Weighted cluster bounds for the Hubbard model of polyfuran

An infinite chain of C4H2O units is modelled by one π orbital on each of the sites A, B, C, D (carbon); E (two-coordinate oxygen). Each cell's bonds, with the far end's cell offset in brackets, are of four types:
  α: A–B, C–D, with t = 2.6
  β: B–C, with t = 2.2
  γ: D–A(1), with t = 2.2
  δ: A–E, D–E, with t = 1.8
Coordination numbers are 3 for A and D, and 2 for B, C and E.

  H = −Σ_bonds t T_ij + Σ_sites [(U/2) q_i² + ε q_i],

with T_ij = Σ_σ (c†_iσ c_jσ + h.c.) and q_i = n_i − Z_i. Here U = 5; ε = 0, Z = 1 on A, B, C and D; ε = −2, Z = 2 on E. Energies are in eV. There are n = 6/5 electrons per site, or 6 per cell, and e is the ground-state energy per site. How well do clusters of 2 to 7 sites, and stars, bound e from below?

Bounds are rounded outwards (lower ones down, upper ones up), and levels are rounded down unless marked “about”. Unless stated otherwise, gaps and percentages come from the printed numbers.

Single bonds. Sharing each site's terms equally among its bonds writes H − μ Σ q_i, with μ = 4.5, as a sum of two-site operators h.
  α, 2 per cell (1 = A, 2 = B): h = −2.6 T_12 + (5/6) q_1² + 1.25 q_2² − 1.5 q_1 − 2.25 q_2. With N = 0 to 4 electrons the lowest levels are 35/6, 0.2520, −4.2973, −3.4387 and −5/3.
  β, 1 per cell (1 = B, 2 = C): h = −2.2 T_12 + 1.25(q_1² + q_2²) − 2.25(q_1 + q_2). The levels are 7, 1.3, −3.3242, −3.2 and −2.
  γ, 1 per cell (1 = D, 2 = A): h = −2.2 T_12 + (5/6)(q_1² + q_2²) − 1.5(q_1 + q_2). The levels are 14/3, 2/15, −3.6449, −43/15 and −4/3.
  δ, 2 per cell (1 = A, 2 = E): h = −1.8 T_12 + (5/6) q_1² + 1.25 q_2² − 1.5 q_1 − 3.25 q_2. The levels are 83/6, 55/6 − (1/15)√1954 ≥ 6.2197, 0.4448, −0.7128 and −2/3.
A cell has ⟨Σ q_i⟩ = 0, so e ≥ [2 × (−4.2973) − 3.3242 − 3.6449 + 2 × (−0.7128)]/5 ≥ −3.3979.

Stars. Give each site its own terms and half of each of its bonds. Its neighbours then enter through a single orbital 2, with hopping ½√(Σt²).
  A and D: Σt² = 2.6² + 2.2² + 1.8², so h = −√3.71 T_12 + 2.5 q_1², with lowest levels 2.5, 1.25 − 0.05√2109 ≥ −1.0462, −2.8, 1.25 − 0.05√2109 ≥ −1.0462 and 2.5 for N = 0 to 4.
  B and C: Σt² = 2.6² + 2.2², so h = −√2.9 T_12 + 2.5 q_1², with lowest levels 2.5, 1.25 − 0.05√1785 ≥ −0.8625, 1.25 − 0.45√65 ≥ −2.3781, 1.25 − 0.05√1785 ≥ −0.8625 and 2.5 for N = 0 to 4.
  E: Σt² = 2 × 1.8², so h = −√1.62 T_12 + 2.5 q_1² − 2 q_1, with lowest levels 14, 4.3324, −0.6565, 2.25 − 0.45√33 ≥ −0.3351 and 0 for N = 0 to 4.
So e ≥ [2 × (−2.8000) + 2 × (−2.3781) − 0.6565]/5 ≥ −2.2026.

Upper bounds come from trial states. Uncorrelated sites, filled at random so as to minimize just the on-site terms, have energy 0. A Hartree–Fock state with no appreciable local spins and about equal densities on equivalent sites gives e ≤ −1.7061. Matrix-product states of bond dimension 16, 40 and 100 give e ≤ −1.8403, −1.8488 and −1.8492. A gap is the distance from a lower bound to −1.8492, relative to the energy 1.8492 gained over the uncorrelated sites.

Anderson's clusters. Averaging a ground state over the lattice's symmetries keeps its energy and gives equivalent terms equal means. The equivalent sites are A ~ D and B ~ C. So if a cluster operator h has the same total coefficient, for each type of term, as one cell of H − μ Σ q_i, then 5e = ⟨h⟩, which is at least the lowest level λ of h over all sectors of particle number and Sᶻ. Each bound has its own best μ, and a cluster's means refer to a mixture of the lowest states of h with the right density. Several clusters (I, II, …) may share h, and then their λ add. In equal sharing, each of them counts once for every symmetric copy that it has per cell. The table gives the lower bound on e when each total is shared equally, and when the shares are optimized. Sites are named by position, so B1 is site B of cell 1.
row | sites | shape | bonds | largest sector | equal weights | optimized | gap | seconds
(a) | A0 B0 C0; D0 E0 A1; C0 D0 A1 | path; path; path | 1α 1β; 1γ 1δ; 1α 1γ | 9 | −2.5871 | −2.3599 | 28% | 0.2
(b) | A0 B0 C0; D0 E0 A1; A0 D0 E0 | path; path; path | 1α 1β; 1γ 1δ; 2δ | 9 | −2.8152 | −2.5919 | 40% | 0.2
(c) | C0 D0 E0 A1; A0 B0 C0 D0; A0 B0 D0 E0 | star; path; path | 1α 1γ 1δ; 2α 1β; 1α 2δ | 36 | −2.4411 | −2.1247 | 15% | 0.3
(d) | B0 C0 D0 E0 A1; A0 B0 C0 D0 E0 | tree; 5-ring | 1α 1β 1γ 1δ; 2α 1β 2δ | 100 | −2.2891 | −2.1033 | 14% | 0.4
(e) | A0 B0 C0 D0 E0 A1 | 5-ring, one dangling site | 2α 1β 1γ 2δ | 400 | −2.0550 | −1.9524 | 5.6% | 0.3
(f) | A0 B0 C0 D0 E0 A1 B1 | 5-ring, two dangling sites | 3α 1β 1γ 2δ | 1225 | −2.0400 | −1.9444 | 5.1% | 1
(g) | D0 A1 B1 C1 D1 E1 A2 | 5-ring, two dangling sites | 2α 1β 2γ 2δ | 1225 | −2.0160 | −1.9400 | 4.9% | 0.7
Optimized, (e) with 6 sites beats every equal-weight row.

Number the sites as listed, from 1. Row (a) has bonds α 12, β 23 in I, γ 13, δ 12 in II and α 12, γ 23 in III. Its optimized weights, at μ = 1.2, round to
  h on I = −2.59 T_12 − 2.2 T_23 + 0.74 q_1² + 3.92 q_2² + 0.38 q_3² − 0.2 q_1 − 1.67 q_2 − 0.26 q_3.
  h on II = −0.1 T_13 − 3.6 T_12 + 0.42 q_1² + 0.03 q_3² + 2.5 q_2² − 3.2 q_2 − 1.77 q_1 + 0.06 q_3.
  h on III = −2.61 T_12 − 2.1 T_23 + 3.82 q_2² − 0.01 q_3² + 0.7 q_1² − 0.58 q_2 + 0.09 q_3 − 0.47 q_1.
With 0, 1, 2, … electrons the lowest levels are about 7.17, −0.19, −4.29, −4.834, −4.833, −1.93, 2.91 on I; 18.56, 6.54, −2.03, −2.125, −2.124, −1.95, −1.26 on II; 5.47, −0.92, −4.64, −4.841, −4.843, −1.84, 3.55 on III. The proved minima give e ≥ [−4.8341 − 2.1248 − 4.8434]/5 ≥ −2.3605. A separate certificate, not shown, has less rounded coefficients, and its own minima over all particle numbers give −2.3599.

Row (d) has bonds α 23, β 12, γ 35, δ 34 in I and α 12 34, β 23, δ 15 45 in II. Its optimized weights, at μ = 0.34, round to
  h on I = −5.07 T_23 − 2.23 T_12 − 2.2 T_35 − 2.14 T_34 + 4.35 q_3² + 0.38 q_5² + 0.6 q_1² + 4.41 q_2² + 1.23 q_4² − 0.28 q_4 − 0.62 q_3 + 0.22 q_5 − 0.08 q_1 − 0.6 q_2.
  h on II = −0.13(T_12 + T_34)/2 + 0.03 T_23 − 1.46(T_15 + T_45)/2 + 0.27(q_1² + q_4²)/2 − 0.01(q_2² + q_3²)/2 + 1.27 q_5² − 2.06 q_5 − 0.28(q_1 + q_4)/2.
The levels are about 16.30, 5.43, −2.72, −6.44, −8.59, −9.43, −9.980, −9.00, −7.68, −0.93, 8.66 on I; 9.74, 3.69, −0.08, −0.36, −0.549, −0.551, −0.555, −0.545, −0.538, −0.32, −0.02 on II. The proved minima give e ≥ [−9.9802 − 0.5546]/5 ≥ −2.1070. A separate certificate with less rounded coefficients gives −2.1033.

Row (e) has bonds α 12 34, β 23, γ 46, δ 15 45. Its optimized weights, at μ = 0.43, round to
  h = −1.2 T_12 − 4 T_34 − 2.2 T_23 − 2.2 T_46 − 1.22 T_15 − 2.38 T_45 + 0.4 q_1² + 4.82 q_4² − 0.22 q_6² + 1.9 q_2² + 3.1 q_3² + 2.5 q_5² − 2.43 q_5 − 0.22 q_1 − 0.65 q_4 + 0.01 q_6 − 0.33 q_2 − 0.53 q_3.
The levels are about 26.58, 14.93, 5.08, −0.89, −5.51, −8.13, −9.759, −9.762, −9.763, −8.22, −5.88, −0.05, 8.28. The proved minimum gives e ≥ −9.7627/5 ≥ −1.9526. A separate certificate with less rounded coefficients gives −1.9524.

Row (g) has bonds α 23 45, β 34, γ 12 57, δ 26 56. In its certificate, at μ = 0.83, h is the sum over rows of the coefficient times the average of the operators.
operators | equal share | mean at equal shares (uncertified) | optimized coefficient, rounded
q_i² on A and D, total 5:
  q_1², q_7² | 1/2 | 0.13 | 0.31
  q_2², q_5² | 1/2 | 0.40 | 4.69
q_i on A and D, total −1.66:
  q_1, q_7 | 1/2 | 0.01 | −0.52
  q_2, q_5 | 1/2 | −0.01 | −1.14
The terms that leave no choice add −5.2(T_23 + T_45)/2 − 2.2 T_34 − 2.2(T_12 + T_57)/2 − 3.6(T_26 + T_56)/2 + 5(q_3² + q_4²)/2 + 2.5 q_6² − 2.83 q_6 − 1.66(q_3 + q_4)/2.
The levels are about 28.98, 17.73, 9.14, 3.23, −1.62, −5.52, −8.50, −9.15, −9.700, −9.700, −9.59, −7.16, −3.84, 0.99, 6.68. The proved minimum gives e ≥ −9.6997/5 ≥ −1.9400. Equal weights let ⟨q_2²⟩ exceed ⟨q_1²⟩ by 0.27, and the optimum brings both to about 0.37.

Reweighting (g) gains 0.0760, or 46% of its gap at equal weights. By the unrounded bounds of separate runs, reweighting only q_i² gives 97% of that gain and only q_i gives 1%.

The gap 0.0908 of (g) splits among the terms of H by the difference of their uncertified means:
term | coefficient per site | mean in the bound | in the best trial state | part of the gap
T_ij on α bonds | −1.04 | 1.3795 | 1.4819 | −0.1065
T_ij on β bonds | −0.44 | 1.0916 | 0.9300 | 0.0711
T_ij on γ bonds | −0.44 | 1.0830 | 0.7376 | 0.1520
T_ij on δ bonds | −0.72 | 0.5598 | 0.5774 | −0.0127
q_i² on A and D | 1 | 0.3708 | 0.3608 | −0.0100
q_i² on B and C | 1 | 0.3654 | 0.3546 | −0.0108
q_i² on E | 0.5 | 0.1338 | 0.1426 | 0.0044
q_i on E | −0.4 | −0.1289 | −0.1372 | 0.0033

Result: −1.9400 ≤ e ≤ −1.8492 eV, a gap of 4.9%. The lower bound comes from row (g), as worked above. The best mean-field energy found, −1.7061, is too high by 0.1431 to 0.2339.